Limits on short-range order in an alloy on the triangular lattice

The infinite triangular lattice consists of the integer points (x, y), with metric R² = x² + xy + y². A fraction θ of the sites hold solute atoms (n = 1), and the rest host atoms (n = 0). Each symmetry class of pairs has a mean P = ⟨nᵢnⱼ⟩ and a Warren–Cowley parameter α = (P − θ²)/(θ − θ²).

class | R² | example | pairs per site
1 | 1 | (0,0) to (1,0) | 3
2 | 3 | (0,0) to (1,1) | 3
3 | 4 | (0,0) to (2,0) | 3
4 | 7 | (0,0) to (2,1) | 6

Bound α₄ from both sides, over all arrangements with (θ, α₁, α₂, α₃) = (1/2, 0.8, 0.6, 0.6), (2/5, 0.4, 0.6, 0.2), (1/3, 0.2, 0.35, 0.15), (1/3, 0, −0.35, 0.2) or (1/3, −0.1, −0.35, 0.1).

An inequality that holds in every state of a small cluster can be averaged over all the cluster's symmetry images. That makes it a linear constraint on the moments (θ, P₁, P₂, P₃, P₄) in any configuration, periodic or not. Below, a, b, c, … are the values on a cluster's sites, in order, and brackets give the classes of their pairs. Coexisting domains of periodic structures attain any weighted mean of their moments.

For (1/2, 0.8, 0.6, 0.6), P = (1 + α)/4.
On the equilateral triangle a (0,0), b (1,0), c (0,1) [all pairs in class 1], the integer N = a+b+c has ⟨N⟩ = 3θ and ⟨N²⟩ = 3θ + 6P₁, so (N−1)(N−2) ≥ 0 gives L₁ = 1 − 3θ + 3P₁ ≥ 0.
P₁ = (3θ + L₁ − 1)/3 ≥ 1/6, so α₁ ≥ −1/3. Let I be solute atoms only where x − y ≡ 0 mod 3 (3-site √3×√3 cell), with moments (1/3, 0, 1/3, 0, 0). Let II be host atoms only where x − y ≡ 0 mod 3 (3-site √3×√3 cell), with moments (2/3, 1/3, 2/3, 1/3, 1/3). The mixture (1/2) I + (1/2) II attains it.
On (0,0), (1,0) [in class 1], L₂ = ⟨b(1−a)⟩ = θ − P₁ ≥ 0.
P₁ = θ − L₂ ≤ 1/2, so α₁ ≤ 1. Let III be the pure host, with moments (0, 0, 0, 0, 0). Let IV be the pure solute, with moments (1, 1, 1, 1, 1). The mixture (1/2) III + (1/2) IV attains it.

Now fix α₁ = 0.8, so that P₁ = 9/20.
On the triangle a (0,0), b (1,0), c (1,1) [ab, bc in class 1; ac in 2], (a−b+c)(a−b+c−1) ≥ 0 gives L₃ = θ − 2P₁ + P₂ ≥ 0.
P₂ = 2P₁ + L₃ − θ ≥ 2/5, so α₂ ≥ 3/5. Let V be solute atoms only where y ≡ 0, 1 mod 4 (4-site cell), with moments (1/2, 1/3, 1/6, 1/6, 1/6). The mixture (7/20) III + (3/10) V + (7/20) IV attains it.
On (0,0), (1,1) [in class 2], L₄ = ⟨b(1−a)⟩ = θ − P₂ ≥ 0.
P₂ = θ − L₄ ≤ 1/2, so α₂ ≤ 1. The mixture (9/20) III + (3/20) II + (2/5) IV attains it.

Now fix α₂ = 0.6, so that P₁ = 9/20 and P₂ = 2/5.
On (0,0), (1,0), (2,0) [ab, bc in 1; ac in 3], (a−b+c)(a−b+c−1) ≥ 0 gives L₅ = θ − 2P₁ + P₃ ≥ 0.
P₃ = 2P₁ + L₅ − θ ≥ 2/5, so α₃ ≥ 3/5. The mixture (7/20) III + (3/10) V + (7/20) IV attains it.
On a (1,−1), b (0,0), c (2,0), d (0,1), e (1,1) [ab, bd, ce, de in 1; ac, ad, be, cd in 2; ae, bc in 3], N = a−b+c+d−e has ⟨N⟩ = θ and ⟨N²⟩ = 5θ − 8P₁ + 8P₂ − 4P₃, so N(N−1) ≥ 0 gives L₆ = θ − 2P₁ + 2P₂ − P₃ ≥ 0.
P₃ = θ − 2P₁ + 2P₂ − L₆ ≤ 2/5, so α₃ ≤ 3/5. The mixture (7/20) III + (3/10) V + (7/20) IV attains it.

Now fix α₃ = 0.6, so that P₁ = 9/20, P₂ = 2/5 and P₃ = 2/5.
On (0,0), (0,1), (2,1) [ab in 1; bc in 3; ac in 4], (a−b+c)(a−b+c−1) ≥ 0 gives L₇ = θ − P₁ − P₃ + P₄ ≥ 0.
P₄ = P₁ + P₃ + L₇ − θ ≥ 7/20, so α₄ ≥ 2/5. Let VI be solute atoms only where y ≡ 0, 1, 2 mod 6 (6-site cell), with moments (1/2, 7/18, 5/18, 5/18, 1/6). The mixture (11/40) III + (9/20) VI + (11/40) IV attains it.
On a (0,−1), b (0,0), c (1,0), d (2,0), e (−1,1) [ab, bc, be, cd in 1; ac, ae, ce in 2; bd in 3; ad, de in 4], N = a−b+c−d+e has ⟨N⟩ = θ and ⟨N²⟩ = 5θ − 8P₁ + 6P₂ + 2P₃ − 4P₄, so N(N−1) ≥ 0 gives L₈ = 2θ − 4P₁ + 3P₂ + P₃ − 2P₄ ≥ 0.
P₄ = (2θ − 4P₁ + 3P₂ + P₃ − L₈)/2 ≤ 2/5, so α₄ ≤ 3/5. The mixture (7/20) III + (3/10) V + (7/20) IV attains it. These bounds on α₄ span 10% of a lone pair's range, −1 to 1. They rule out α₄ = 0.

For (2/5, 0.4, 0.6, 0.2), P = (4 + 6α)/25, so P₁ = 32/125, P₂ = 38/125 and P₃ = 26/125.
On (0,0), (1,0), (2,1) [ab in 1; bc in 2; ac in 4], (a−b+c)(a−b+c−1) ≥ 0 gives L₉ = θ − P₁ − P₂ + P₄ ≥ 0.
P₄ = P₁ + P₂ + L₉ − θ ≥ 4/25, so α₄ ≥ 0. The mixture (24/125) III + (36/125) I + (54/125) VI + (11/125) IV attains it.
On a (0,0), b (1,0), c (2,0), d (−1,2), e (1,2) [ab, bc in 1; ad, ce in 2; ac, bd, be, de in 3; ae, cd in 4], N = b+d+e−a−c has ⟨N⟩ = θ and ⟨N²⟩ = 5θ − 4P₁ − 4P₂ + 8P₃ − 4P₄, so N(N−1) ≥ 0 gives L₁₀ = θ − P₁ − P₂ + 2P₃ − P₄ ≥ 0.
P₄ = θ − P₁ − P₂ + 2P₃ − L₁₀ ≤ 32/125, so α₄ ≤ 2/5. Let VII be solute atoms only at (0,0), (2,1), (1,2), (1,3), with periods (2,2), (−2,4) (12-site 2√3×2√3 cell), with moments (1/3, 5/36, 1/18, 0, 5/36). The mixture (27/125) III + (144/625) I + (216/625) VII + (26/125) IV attains it. These bounds on α₄ span 24% of a lone pair's range, −2/3 to 1.

For (1/3, 0.2, 0.35, 0.15), P = (1 + 2α)/9, so P₁ = 7/45, P₂ = 17/90 and P₃ = 13/90.
On a (0,−1), b (1,−1), c (0,0), d (1,0), e (2,0), f (0,1), g (1,1), k (2,1), l (−1,2), add these lines, whose means follow the arrows:
  4(d + f) + c + g → 10θ
  2df − (ac + gk) − 2(bd + de) − 4fl → −8P₁
  −(cl + gl) − 2(ad + bf + dk + ef) → −10P₂
  −(bg + ce) − 2(af + fk) − 4dl → −10P₃
  4(bl + el) + 3(ae + al + bk + kl) + ag + ck → 22P₄
Over 2⁹ states the least sum is 0, so L₁₁ = 5θ − 4P₁ − 5P₂ − 5P₃ + 11P₄ ≥ 0.
P₄ = (4P₁ + 5P₂ + 5P₃ + L₁₁ − 5θ)/11 ≥ 28/495, so α₄ ≥ −27/110. Let VIII be solute atoms only at (0,0), with periods (2,0), (0,2) (4-site 2×2 cell), with moments (1/4, 0, 0, 1/4, 0). Let IX be solute atoms only at (−1,−1), (0,−1), (1,−1), (2,−1), (−1,0), (0,0), (1,0), (−1,1), (0,1), (1,1), (4,1), (−1,2), (1,4), with periods (6,0), (0,6) (36-site 6×6 cell), with moments (13/36, 2/9, 1/6, 5/36, 1/18). The mixture (109/990) III + (76/495) VIII + (5/22) I + (14/55) IX + (14/55) VI attains it.
On (0,0), (2,1), (1,2) [bc in 1; ab, ac in 4], (b+c−a)(b+c−a−1) ≥ 0 gives L₁₂ = θ + P₁ − 2P₄ ≥ 0.
P₄ = (θ + P₁ − L₁₂)/2 ≤ 11/45, so α₄ ≤ 3/5. Let X be solute atoms only where 2x − y ≡ 0 mod 7 (7-site √7×√7 cell), with moments (1/7, 0, 0, 0, 1/14). Let XI be solute atoms only where x − y ≡ 0, 1 mod 5 (5-site cell), with moments (2/5, 2/15, 2/15, 1/15, 4/15). Let XII be solute atoms only where x − y ≡ 0, 1 mod 4 (4-site cell), with moments (1/2, 1/6, 1/3, 1/6, 1/3). The mixture (1/15) III + (7/15) X + (1/6) XI + (1/5) XII + (1/10) IV attains it. These bounds on α₄ span 56% of a lone pair's range, −1/2 to 1.

For (1/3, 0, −0.35, 0.2), P = (1 + 2α)/9, so P₁ = 1/9, P₂ = 1/30 and P₃ = 7/45.
On a (2,−1), b (−1,0), c (0,0), d (1,1) [bc in 1; ac, ad, cd in 2; ab, bd in 4], N = a+b+c+d has ⟨N⟩ = 4θ and ⟨N²⟩ = 4θ + 2P₁ + 6P₂ + 4P₄, so (N−1)(N−2) ≥ 0 gives L₁₃ = 1 − 4θ + P₁ + 3P₂ + 2P₄ ≥ 0.
P₄ = (4θ + L₁₃ − 1 − P₁ − 3P₂)/2 ≥ 11/180, so α₄ ≥ −9/40. Let XIII be solute atoms only at (−2,−2), (3,−2), (−1,0), (0,0), (3,0), (−2,1), (−1,1), (0,1), (2,1), (3,1), (0,3), (3,3), (−1,4), (0,4), (2,4), (3,4), with periods (7,0), (0,7) (49-site 7×7 cell), with moments (16/49, 6/49, 4/147, 13/147, 11/147). Let XIV be solute atoms only at (0,0), (0,1), (2,1), (0,3), with periods (2,2), (−2,4) (12-site 2√3×2√3 cell), with moments (1/3, 1/18, 1/18, 1/4, 1/18). Let XV be solute atoms only where y ≡ 0 mod 3 (3-site cell), with moments (1/3, 1/9, 0, 1/9, 1/9). Let XVI be solute atoms only at (0,0), (3,0), (3,1), (0,3), (1,3), (3,3), with periods (4,0), (0,4) (16-site 4×4 cell), with moments (3/8, 3/16, 1/16, 1/8, 1/16). The mixture (10/71) VIII + (343/2130) XIII + (62/355) XIV + (153/710) XV + (328/1065) XVI only reaches −59/284.
On a (2,−1), b (0,0), c (1,0), d (2,1), e (0,2) [ac, bc in 1; ab, cd, ce, de in 2; ad, be in 3; ae, bd in 4], N = c+d+e−a−b has ⟨N⟩ = θ and ⟨N²⟩ = 5θ − 4P₁ + 8P₂ − 4P₃ − 4P₄, so N(N−1) ≥ 0 gives L₁₄ = θ − P₁ + 2P₂ − P₃ − P₄ ≥ 0.
P₄ = θ − P₁ + 2P₂ − P₃ − L₁₄ ≤ 2/15, so α₄ ≤ 1/10. Let XVII be solute atoms only at (−1,−2), (2,−2), (4,−2), (5,−2), (−1,0), (0,0), (2,0), (5,0), (−1,1), (2,1), (4,1), (−1,3), (0,3), (2,3), (4,3), (5,3), (0,5), (2,5), (5,5), with periods (8,0), (0,8) (64-site 8×8 cell), with moments (19/64, 1/16, 0, 9/64, 3/32). Let XVIII be solute atoms only where 2x − y ≡ 0, 1, 2, 3 mod 8 (8-site cell), with moments (1/2, 1/4, 1/6, 1/6, 1/3). The mixture (1/180) III + (16/27) XVII + (7/20) XV + (1/45) XVIII + (4/135) IV only reaches 11/120. These bounds on α₄ span 22% of a lone pair's range, −1/2 to 1.

For (1/3, −0.1, −0.35, 0.1), P = (1 + 2α)/9, so P₁ = 4/45, P₂ = 1/30 and P₃ = 2/15.
On a cluster of 12 sites, optimized weights (not listed), checked on all 2¹² states, give L₁₅ = 11 − 54θ + 42P₁ + 21P₂ + 13P₃ + 8P₄ ≥ 0.
P₄ = (54θ + L₁₅ − 11 − 42P₁ − 21P₂ − 13P₃)/8 ≥ 5/48, so α₄ ≥ −1/32. Let XIX be solute atoms only where 2x − y ≡ 0, 2 mod 6 (6-site cell), with moments (1/3, 1/18, 1/18, 2/9, 1/12). Let XX be solute atoms only where 4x − y ≡ 0, 1, 3, 10 mod 12 (12-site cell), with moments (1/3, 1/18, 1/9, 1/9, 1/9). The mixture (1/5) XIX + (1/5) XX + (3/5) XV only reaches −1/40.
On a (1,−1), b (2,−1), c (3,−1), d (0,0), e (1,0), f (2,0), g (3,0), k (−1,1), l (0,1), m (1,1), o (2,1), p (3,1), r (−1,2), s (0,2), t (1,2), u (2,2), v (−1,3), w (0,3), β (1,3), add:
  −(a + c + k + p + v + β) − 2(b + d + g + r + u + w) − 6m → −24θ
  ab + ad + bc + be + bf + cg + de + dk + dl + fg + go + gp + kr + lr + ou + pu + rs + rv + sw + tu + tw + uβ + vw + wβ → 24P₁
  2(bm + dm + eo + es + fl + ft + gm + lt + mr + mu + mw + os) + af + al + bd + bg + ce + co + dr + ek + fp + gu + ks + lv + oβ + pt + rw + sβ + tv + uw → 42P₂
  am + cm + km + mp + mv + mβ − 2(et + fs + lo) → 0, in class 3
  −(ao + as + bs + bt + cl + ct + do + dt + ep + eu + ev + ew + fk + fr + fw + fβ + gl + gs + kt + lu + lβ + or + ov + ps) → −24P₄
Over 2¹⁹ states the least sum is −8, so L₁₆ = 4 − 12θ + 12P₁ + 21P₂ − 12P₄ ≥ 0.
P₄ = (4 − 12θ + 12P₁ + 21P₂ − L₁₆)/12 ≤ 53/360, so α₄ ≤ 13/80. Let XXI be solute atoms only where 2x − y ≡ 0, 2 mod 7 (7-site √7×√7 cell), with moments (2/7, 1/21, 1/21, 1/21, 1/6). Let XXII be solute atoms only where 11x − y ≡ 0, 1, 3, 4, 6, 7, 9, 12, 25, 28 mod 30 (30-site cell), with moments (1/3, 4/45, 1/45, 7/45, 11/90). Let XXIII be solute atoms only where 6x − y ≡ 0, 1, 2, 5, 9, 11, 12, 16, 20, 21, 23, 27 mod 30 (30-site cell), with moments (2/5, 2/15, 4/45, 7/45, 13/60). The mixture (7/40) XXI + (5/8) XXII + (3/40) XV + (1/8) XXIII only reaches 43/320. These bounds on α₄ span 13% of a lone pair's range, −1/2 to 1.

The searches whose results were kept took 2 s.